Inner projections for two charged anyons with statistics parameter 1/2 in a trap, with screened Coulomb repulsion

Two anyons in a plane gain the phase exp(iπα), α = 1/2, on exchange, and their wavefunction vanishes at contact. They have H = ½(p₁² + p₂² + r₁² + r₂²) + V in oscillator units, with V = 50/(4r + r³) at distance r. E is the lowest level with relative angular momentum α and an unexcited centre of mass.

Bounds are rounded outwards (lower ones down, upper ones up). Gaps come from the printed numbers.

Write the state as f(r) times the free r^(1/2) exp(−r²/4). On f, H = 5/2 + K + V, and means ⟨…⟩ have the weight r² exp(−r²/2). Here Krᵏ = k rᵏ − k(k + 1) rᵏ⁻², so Kr = −2/r + r and Kr² = −6 + 2r². Its levels are 0, 2, 4, 6, … ⟨Krᵏ⟩ = 0 and ⟨r⟩ = μ = 2√(2/π) ≈ 1.595769 give ⟨r⁻¹⟩ = (1/2)μ, ⟨r²⟩ = 3, ⟨r³⟩ = 4μ, ⟨r⁴⟩ = 15, ⟨r⁵⟩ = 24μ, ⟨r⁶⟩ = 105 and ⟨r⁷⟩ = 192μ.

Schwarz's inequality gives V ≥ |g⟩⟨g|/⟨g²/V⟩ for any g. Choosing g = (K − ε)f makes this weaker repulsion solvable: it lifts as many of K's levels above ε as the quadratic form G = ⟨fg⟩ + ⟨g²/V⟩ has negative directions. Try f = 1 + (25/4)r, with Kf = −(25/2)/r + (25/4)r and 1/V = (4r + r³)/50:
⟨f²⟩ = ⟨1 + (25/2)r + (625/16)r²⟩ = 1 + (25/2)μ + 1875/16 = 1891/16 + (25/2)μ
⟨f Kf⟩ = ⟨−(25/2)/r − 625/8 + (25/4)r + (625/16)r²⟩ = −(25/4)μ − 625/8 + (25/4)μ + 1875/16 = 625/16
⟨(4r + r³)f²⟩ = ⟨4r + 50r² + (629/4)r³ + (25/2)r⁴ + (625/16)r⁵⟩ = 4μ + 150 + 629μ + 375/2 + (1875/2)μ = 675/2 + (3141/2)μ
⟨(4r + r³)f Kf⟩ = ⟨−50 − (625/2)r + (25/2)r² + (625/8)r³ + (25/4)r⁴ + (625/16)r⁵⟩ = 325/4 + (1875/2)μ
⟨(4r + r³)(Kf)²⟩ = ⟨625/r − (1875/4)r + (625/16)r⁵⟩ = (625/2)μ − (1875/4)μ + (1875/2)μ = (3125/4)μ.
So G ≈ 63.996 − 201.23ε + 56.873ε², negative from 0.353 to 3.185. K's next level is 2, so this proves only E − 5/2 ≥ 2.

At ε = 2.92, two levels must be lifted:
f = 1 + 0.18r − 0.23r²
g = −0.36/r − 1.54 − 0.3456r + 0.2116r²
⟨fg⟩ ≈ −1.223
⟨g²/V⟩ ≈ 0.5786;
f = 1 − 8.2r + 6.9r²
g = 16.4/r − 44.32 + 15.744r − 6.348r²
⟨fg⟩ ≈ ⟨16.4/r − 178.8 + 492.328r − 441.2568r² + 160.6872r³ − 43.8012r⁴⟩ ≈ −335.183
⟨g²/V⟩ ≈ ⟨21.5168/r − 116.2957 + 203.8324r − 157.3749r² + 114.4581r³ − 48.06612r⁴ + 19.43497r⁵ − 3.997716r⁶ + 0.8059421r⁷⟩ ≈ 335.120.
G ≈ [[−0.6444, 0.0230], [0.0230, −0.063]] is negative definite, so E − 5/2 ≥ 2.92. Bazley's projection on 1, 2, 4, 8 and 16 of K's eigenfunctions gives 2.000, 2.893, 2.96761, 2.9685110 and 2.96851408.

Building f from the first n of 1, r, r², …, with Rayleigh–Ritz in the same, encloses E − 5/2. Gaps are relative to V's shift of this level, about 2.97.
n | lower | upper | gap | time
2 | 1.99 | 3.62 | 55% | 10 ms
3 | 2.920 | 3.019 | 3.3% | 10 ms
4 | 2.96839 | 2.96862 | 0.0077% | 10 ms
6 | 2.968498 | 2.968519 | 0.00071% | 30 ms
8 | 2.968514970 | 2.968515055 | 2.9×10⁻⁶% | 30 ms
So 5.468514970 ≤ E ≤ 5.468515055.